A parabolic quantum dot with Rashba coupling in a magnetic field

An electron in the continuum plane has H = ½π² + 18r² + 0.25(σ_xπ_y − σ_yπ_x) + ½σ_z, with π = p + 1.75(−y, x) for a field B = 3.5, Pauli matrices σ and ħ = m = e = 1. Enclose E, the lowest level with J = L_z + σ_z/2 = 1/2.

Bounds, including intermediate ones, are rounded outwards (lower ones down, upper ones up). Relative gaps and percentages come from the printed numbers.

The Fock–Darwin frequencies are Ω = √(36 + 3.0625) = 6.25 and Ω ± B/2 = 8 and 4.5. With n₊ and n₋ circular quanta, L_z = n₊ − n₋ and the energy is 6.25 + 8n₊ + 4.5n₋ + ½σ_z. The coupling raises n₊ while turning ↑ to ↓, with the squared element (0.25·8)²(n₊ + 1)/6.25 = 0.64(n₊ + 1), and raises n₋ while turning ↓ to ↑, with 0.2025(n₋ + 1). The sector is a chain with energies aᵢ and bonds bᵢ from i to i + 1:
i | n₊, n₋, spin | aᵢ | bᵢ²
0 | 0, 0, ↑ | 6.75 | 0.64
1 | 1, 0, ↓ | 13.75 | 0.2025
2 | 1, 1, ↑ | 19.25 | 1.28
3 | 2, 1, ↓ | 26.25 | 0.405
4 | 2, 2, ↑ | 31.75 | 1.92
5 | 3, 2, ↓ | 38.75 | 0.6075

Read as a gauge field, the coupling costs 0.0625, and the diamagnetic inequality gives H ≥ 6 − 0.0625 − 0.5 = 5.4375. Completing a square on each mode instead leaves 6.25 + 0.5 − 0.08 for ↑ and 6.25 − 0.5 − 0.045 for ↓, so H ≥ 5.705.

Cutting the chain gives upper bounds. For lower bounds, Cauchy–Schwarz trades each bond b of the tail for shifts −w and −b²/w of its two sites. If the tail then stays above ε, there are at most as many levels below ε as negative pivots dᵢ = aᵢ − ε − bᵢ²/dᵢ₊₁.

Keep 3 sites, with w alternating between 0.066 and 0.017 from b₂ on. Site 3 becomes 26.25 − 0.017 − 1.28/0.066 ≥ 6.8390606, and site 4 becomes 31.75 − 0.066 − 0.405/0.017 ≥ 7.8604705. Every two sites these rise by 2.8 and 0.59. At ε = 6.6595316:
  d₂ = 12.5904684 − 0.066 ≈ 12.52447
  d₁ = 7.0904684 − 0.2025/12.52447 ≈ 7.07430005
  d₀ = 0.0904684 − 0.64/7.07430005 ≈ 0.000000086
With no negative pivots, E ≥ 6.6595316. The plain cut at ε = 6.6595328 has
  d₂ = 12.5904672
  d₁ = 7.0904672 − 0.2025/12.59047 ≈ 7.0743836
  d₀ = 0.0904672 − 0.64/7.0743836 ≈ −0.000000046
With one negative pivot, E ≤ 6.6595328.

Keep 4 sites, with w alternating between 0.017 and 0.06 from b₃ on. Site 4 becomes 31.75 − 0.06 − 0.405/0.017 ≥ 7.86647058823, and site 5 becomes 38.75 − 0.017 − 1.92/0.06 ≥ 6.73300000000. Every two sites these rise by 0.59 and 1.8. At ε = 6.65953169452:
  d₃ = 19.59046830548 − 0.017 ≈ 19.5734683
  d₂ = 12.59046830548 − 1.28/19.5734683 ≈ 12.525073661
  d₁ = 7.09046830548 − 0.2025/12.525073661 ≈ 7.074300735893
  d₀ = 0.09046830548 − 0.64/7.074300735893 ≈ 0.0000000000045
With no negative pivots, E ≥ 6.65953169452. The plain cut at ε = 6.65953169546 has
  d₃ = 19.59046830454
  d₂ = 12.59046830454 − 1.28/19.59047 ≈ 12.5251304
  d₁ = 7.09046830454 − 0.2025/12.5251304 ≈ 7.0743008082
  d₀ = 0.09046830454 − 0.64/7.0743008082 ≈ −0.000000000011
With one negative pivot, E ≤ 6.65953169546.

In exact arithmetic, with gaps relative to the oscillator energy 6.25:
sites | first w | lower | upper | relative gap | seconds
1 | 0.091 | 6.658 | 6.751 | 0.015 | 0.03
2 | 0.017 | 6.65952 | 6.65974 | 3.5e-5 | 0.04
3 | 0.066 | 6.6595316 | 6.6595328 | 1.9e-7 | 0.04
4 | 0.017 | 6.65953169452 | 6.65953169546 | 1.5e-10 | 0.04

The eigenstate's weights on sites 0 to 3 are about 0.9873, 0.0126, 1.6e-5 and 5.4e-8 (uncertified). They give ⟨σ_z⟩ ≈ 0.975. Second-order perturbation theory from site 0 gives 6.75 − 0.64/7 ≈ 6.658571, which is below the best lower bound by 0.015% of 6.25.

The lowest level at six values of J:
J | without the coupling | lower | upper
3/2 | 14.75 | 14.57129 | 14.57130
1/2 | 6.75 | 6.65953 | 6.65954
−1/2 | 5.75 | 5.71308 | 5.71309
−3/2 | 10.25 | 10.17666 | 10.17667
−5/2 | 14.75 | 14.64070 | 14.64071
−7/2 | 19.25 | 19.10520 | 19.10521
Of these, J = −1/2 is the lowest. Any other J has n₊ ≥ 2 or n₋ ≥ 4, so its quanta carry at least 16. Completing squares with a share 0.05 of that energy absorbs the coupling, and leaves at least 6.25 + 0.95·16 + min(0.5 − 0.08/0.05, −0.5 − 0.045/0.05) ≥ 20.050, so J = −1/2 is the ground state.